TM gap above band 2 of a square photonic crystal of round rods, with plane group p4mm

Light in the plane of an infinite crystal obeys −∇²E = (2πν)² εE, for the field perpendicular to the plane, where ν is 1 over the vacuum wavelength. The cell is spanned by perpendicular vectors of length 1. With centres in fractional coordinates, ε = 12 in a disc of radius 0.23 centred at (0, 0); ε = 12 in a disc of radius 0.17 centred at (1/2, 1/2); and ε = 2 elsewhere. Bound max ν₂(k) and min ν₃(k) over the Brillouin zone.

Bounds, including that on |k|, are rounded outwards (lower ones down, upper ones up). So are the percentages that bound gap/midgap, which come from the printed bounds on ν.

Wave vectors are listed in the reciprocal basis, so exp(2πi G·r) is periodic for integers G = (h, j), and |G|² = h² + j². The discs fill f = π×0.23² ≈ 0.1662 and π×0.17² ≈ 0.09079 of the cell. So ε has mean 4.570 and Fourier coefficients 10 × Σ f F S, where F = 2J₁(x)/x at x = 2π|G| × radius, and S is the mean of exp(−2πi G·r) over the centres. These are the first few, with each entry calculated from unrounded values:

G | G² | x | F | S | coefficient
(1, 0) | 1 | 1.45, 1.07 | 0.761, 0.864 | 1, −1 | 0.480
(1, 1) | 2 | 2.04, 1.51 | 0.561, 0.741 | 1, 1 | 1.605
(2, 0) | 4 | 2.89, 2.14 | 0.262, 0.528 | 1, 1 | 0.915
(2, 1) | 5 | 3.23, 2.39 | 0.154, 0.438 | 1, −1 | −0.142
(2, 2) | 8 | 4.09, 3.02 | −0.048, 0.219 | 1, 1 | 0.119
(3, 0) | 9 | 4.34, 3.20 | −0.084, 0.162 | 1, −1 | −0.287
(3, 1) | 10 | 4.57, 3.38 | −0.109, 0.112 | 1, 1 | −0.080

Write [g] for a function's matrix in the kept plane waves. Ritz's method, with [ε], gives upper bounds. By Cauchy–Schwarz, multiplication by a positive g is at least the operator that is [1/g]⁻¹ on those waves and 0 on the rest. Apply that to g = c − ε, with a constant c > 12. The omitted waves then decouple and see ε = c. So replacing [ε] by c − [1/g]⁻¹ gives lower bounds, so long as each omitted wave has |k + G|² ≥ cν².

For example, at k = (1/2, 0) keep the two waves with |k + G|² = 0.25, the next having 1.25. The better standing wave puts 0.2570 + 0.0480 of its square in the discs, so its Ritz value is ν² ≈ 0.25/(0.3050×12 + 0.6950×2), and ν₁ ≤ 0.223. For ν = 0.203, c ≈ 30.33, and the replacement's larger eigenvalue is c − 1/(0.3050×0.054555 + 0.6950×0.035298) ≈ 6.041, at most |k|²/ν² ≈ 6.067. So ν₁ ≥ 0.203 there.

Symmetry and time reversal leave 1/8 of the zone, a triangle with corners Γ = (0, 0), X = (1/2, 0) and M = (1/2, 1/2). There |k| ≤ 0.70711, so c = (least omitted |G| − 0.70711)²/0.5², rounded down, serves up to ν = 0.5. Where a coarse search puts the edges:

waves | next G² | c | ν₂ at Γ | ν₃ at M | time
13 | 5 | 9.35 | ≤ 0.343, no lower bound | ≤ 0.397, no lower bound | 3 ms
45 | 16 | 43.3 | [0.3328, 0.3355] | [0.3824, 0.3874] | 6 ms
137 | 45 | 144 | [0.33484, 0.33522] | [0.38602, 0.38674] | 28 ms
349 | 113 | 393 | [0.335101, 0.335190] | [0.38648, 0.38664] | 0.3 s

With 349 waves, the symmetry points and corners have:

k | vacuum ν² | ν₂ | ν₃
Γ | 0, 1 (×4) | [0.335, 0.336] | [0.464, 0.466]
X | 1/4 (×2), 5/4 (×4) | [0.237, 0.238] | [0.460, 0.461]
M | 1/2 (×4) | [0.293, 0.294] | [0.386, 0.387]

The quadratic form is convex in k. So on a triangle, the top Ritz value in the centre's two lowest states is greatest at a corner, and bounds ν₂ from above. Five triangles give ν₂ ≤ 0.3401:

corners | its ν there
Γ, (1/8, 0), (1/8, 1/8) | 0.3401, 0.3305, 0.3276
(1/8, 0), (1/4, 0), (1/8, 1/8) | 0.3300, 0.3124, 0.3289
(1/8, 1/8), (1/4, 0), (1/4, 1/4) | 0.3279, 0.3154, 0.3064
(1/4, 0), X, (1/4, 1/4) | 0.3103, 0.2488, 0.3208
(1/4, 1/4), X, M | 0.3190, 0.2512, 0.3203

For ν₃, take the lower-bound form, replace it by its tangent in k at the centre, and add a large penalty, of rank two, on its own two lowest states there. The least eigenvalue is then at most ν₃², and concave in k, so it's least at a corner. Five triangles give ν₃ ≥ 0.3761:

corners | its ν there
Γ, X, (1/4, 1/4) | 0.4339, 0.4369, 0.4070
(1/4, 1/4), X, (1/2, 1/4) | 0.3961, 0.4532, 0.4210
(1/4, 1/4), (1/2, 1/4), (3/8, 3/8) | 0.4131, 0.4127, 0.3907
(3/8, 3/8), (1/2, 1/4), (1/2, 3/8) | 0.3863, 0.4203, 0.3959
(3/8, 3/8), (1/2, 3/8), M | 0.3922, 0.3942, 0.3761

Now bisect the worst cell repeatedly, each half keeping its parent's bound if that is better.

triangles | max ν₂ ≤ | min ν₃ ≥ | gap/midgap ≥ | time
1 + 1 | 0.3854 | 0.3104 | not proved | 0.1 s
5 + 5 | 0.3401 | 0.3761 | 10.0% | 0.7 s
20 + 20 | 0.3352 | 0.3864 | 14.1% | 2.8 s

So 0.3352 < ν < 0.3864 has no TM mode. Conversely ν₂ ≥ 0.335101 at Γ and ν₃ ≤ 0.38664 at M, which encloses both edges and limits the ratio to 14.3%. Before rounding, the cutoff's uncertainty in those two levels makes up 95% of the enclosures' combined width. Those two Ritz states hold 93% and 58% of their electric energy where ε = 12.

TE modes fill this gap: band 2 runs from below 0.298 at X to above 0.464 at Γ.

With 145 waves and other sizes:

radius | max ν₂ | min ν₃
0.2, 0.14 | [0.359, 0.360] | [0.421, 0.424]
0.22, 0.16 | [0.341, 0.343] | [0.397, 0.399]
0.24, 0.18 | [0.328, 0.329] | [0.373, 0.375]
0.26, 0.2 | [0.317, 0.318] | [0.350, 0.352]

Raising ε anywhere lowers every frequency, so 0.343 < ν < 0.373 stays free of TM modes even if each radius errs independently by up to 0.01.